Rydberg blockade on a 16-site patch of the honeycomb lattice, at detuning Δ = −1

16 atoms sit on a triangular grid of spacing 1 (dots are empty):
 .   .   .   1   .
   .   2   3   .   .
 .   4   .   5   6
   .   7   8   .   9
10  11   .  12  13
   .  14  15   .  16
A radius of 1.3 blockades 18 pairs: 1–3, 2–3, 2–4, 3–5, 4–7, 5–6, 5–8, 6–9, 7–8, 7–11, 8–12, 9–13, 10–11, 11–14, 12–13, 12–15, 13–16, 14–15. No such pair may be doubly excited. In units of half the Rabi frequency, H = −Σ σˣᵢ − Δk on the allowed configurations, where k counts excited atoms and Δ = −1. Bound the lowest energy E₀.

Bounds, including those on Hψ/ψ, ⟨k⟩ and the cliques' levels, are rounded outwards (lower ones down, upper ones up). Widths come from the printed bounds.

Keeping the blockade only inside the cliques {1,3}, {2,4}, {5}, {6,9}, {7,8}, {10,11}, {12}, {13,16}, {14,15} enlarges the space, which can only lower the energy. Each clique is then a superatom whose drive grows as √size, with lowest level −(−1 + √(1 + 4×2))/2 = −1 and −(−1 + √(1 + 4×1))/2 > −0.619, so E₀ ≥ −7×1 − 2×0.619 = −8.238.

Off-diagonal elements are ≤ 0, so E₀ ≥ min Hψ/ψ for any ψ > 0 (Barta). The N(k) configurations with k excitations leave at most F(k) atoms free to be excited. Take ψ = 0.52ᵏ. Then Hψ/ψ (last column) is lowest for an excited set that leaves the most free:
k | N | such a set | its free atoms | F | −k/0.52 + k − 0.52F ≥
0 | 1 | {} | {1…16} | 16 | −8.32
1 | 16 | {1} | {2,4…16} | 14 | −8.21
2 | 102 | {1,2} | {5…16} | 12 | −8.09
3 | 335 | {1,2,10} | {5…9,12…16} | 10 | −7.97
4 | 613 | {1,2,7,10} | {5,6,9,12…16} | 8 | −7.86
5 | 633 | {1,2,5,7,10} | {9,12…16} | 6 | −7.74
6 | 356 | {1,2,5,7,9,10} | {12,14,15,16} | 4 | −7.62
7 | 99 | {1,2,5,7,9,10,16} | {12,14,15} | 3 | −8.03
8 | 12 | {1,2,5,7,9,10,12,14} | {16} | 1 | −7.91
9 | 1 | {1,2,5,7,9,10,12,14,16} | {} | 0 | −8.31
So this ψ gives E₀ ≥ −8.32. From above, ψ = 0.45ᵏ weights the rows by N×0.2025ᵏ, mostly k = 0 (8.0%), k = 1 (26.0%), k = 2 (33.5%), k = 3 (22.3%), k = 4 (8.3%) and k = 5 (1.7%). The unrounded weights give ⟨k⟩ ≥ 2.028, so E₀ ≤ −(−1 + 2/0.45)⟨k⟩ ≤ −6.98.

Now let ψ be any function of k. Barta gives E₀ ≥ −8.01 if every ratio r(k) = ψ(k+1)/ψ(k) has F(k)r(k) ≤ 8.01 + k − k/r(k−1). Rounding each down:
  r(0) = 8.01/16 → 0.5
  r(1) = (8.01 + 1 − 1/0.5)/14 → 0.5
  r(2) = (8.01 + 2 − 2/0.5)/12 → 0.5
  r(3) = (8.01 + 3 − 3/0.5)/10 → 0.501
  r(4) = (8.01 + 4 − 4/0.501)/8 → 0.503
  r(5) = (8.01 + 5 − 5/0.503)/6 → 0.511
  r(6) = (8.01 + 6 − 6/0.511)/4 → 0.567
  r(7) = (8.01 + 7 − 7/0.567)/3 → 0.888
  r(8) = (8.01 + 8 − 8/0.888)/1 → 7
and finally 8.01 + 9 − 9/7 ≈ 16 ≥ 0. This is a tridiagonal eigenproblem with squared off-diagonals (k+1)F(k) = 16, 28, 36, 40, 40, 36, 28, 24, 9. Rayleigh's upper bound replaces F(k) by its mean (k+1)N(k+1)/N(k), giving 16, 2²×102/16 ≈ 25.5, 3²×335/102 ≈ 29.6, 4²×613/335 ≈ 29.3, 5²×633/613 ≈ 25.8, 6²×356/633 ≈ 20.2, 7²×99/356 ≈ 13.6, 8²×12/99 ≈ 7.76, 9²×1/12 ≈ 6.75.

Or each excited atom brings its own factor:
atoms | neighbours | factor | true occupation ≈
1, 10, 16 | 1: {3} | 0.53 | 0.21
2, 9, 14 | 2: {3,4} | 0.53 | 0.15
4, 6, 15 | 4: {2,7} | 0.47 | 0.13
3, 11, 13 | 3: {1,2,5} | 0.47 | 0.08
5, 7, 12 | 5: {3,6,8} | 0.53 | 0.11
8 | 8: {5,7,12} | 0.47 | 0.11
Of the 2168 configurations, none is worse than the first of these three:
  none excited, all free: −9×0.53 − 7×0.47 ≥ −8.060
  {1,2,5,7,9,10,12,14,16} excited, none free: 9 − 9/0.53 ≥ −7.982
  {1} excited, {2,4…16} free: 1 − 1/0.53 − 8×0.53 − 6×0.47 ≥ −7.947
So E₀ ≥ −8.060, against −8.32 with one factor.

Barta's and Rayleigh's bounds, each optimized separately, with parameters counted after symmetry and widths relative to the 7.061 that driving provably gains:
  ψ(k), from the two tridiagonal eigenvalues (9 parameters): [−8.0015, −6.9910], 14%
  a factor per excited atom (6 parameters): [−8.0210, −7.0505], 14%
  × a function of k (14 parameters, 0.1 s): [−7.5651, −7.0520], 7.3%
  × a factor per free atom (19 parameters, 0.2 s): [−7.1346, −7.0605], 1.0%
  × pair factors at distance 2 in the blockade graph (26 parameters, 0.4 s): [−7.1014, −7.0606], 0.58%
  eigenvector (all 2168 configurations): [−7.0611, −7.0610]

Elsewhere ψ(k) gives [−3.60, −3.42] at Δ = −4, [−11.35, −9.58] at Δ = 0, [−22.83, −20.51] at Δ = 2 and [−180.46, −180.33] at Δ = 20. For large Δ the ends approach −9Δ − 9/Δ and −9Δ − 6.75/Δ.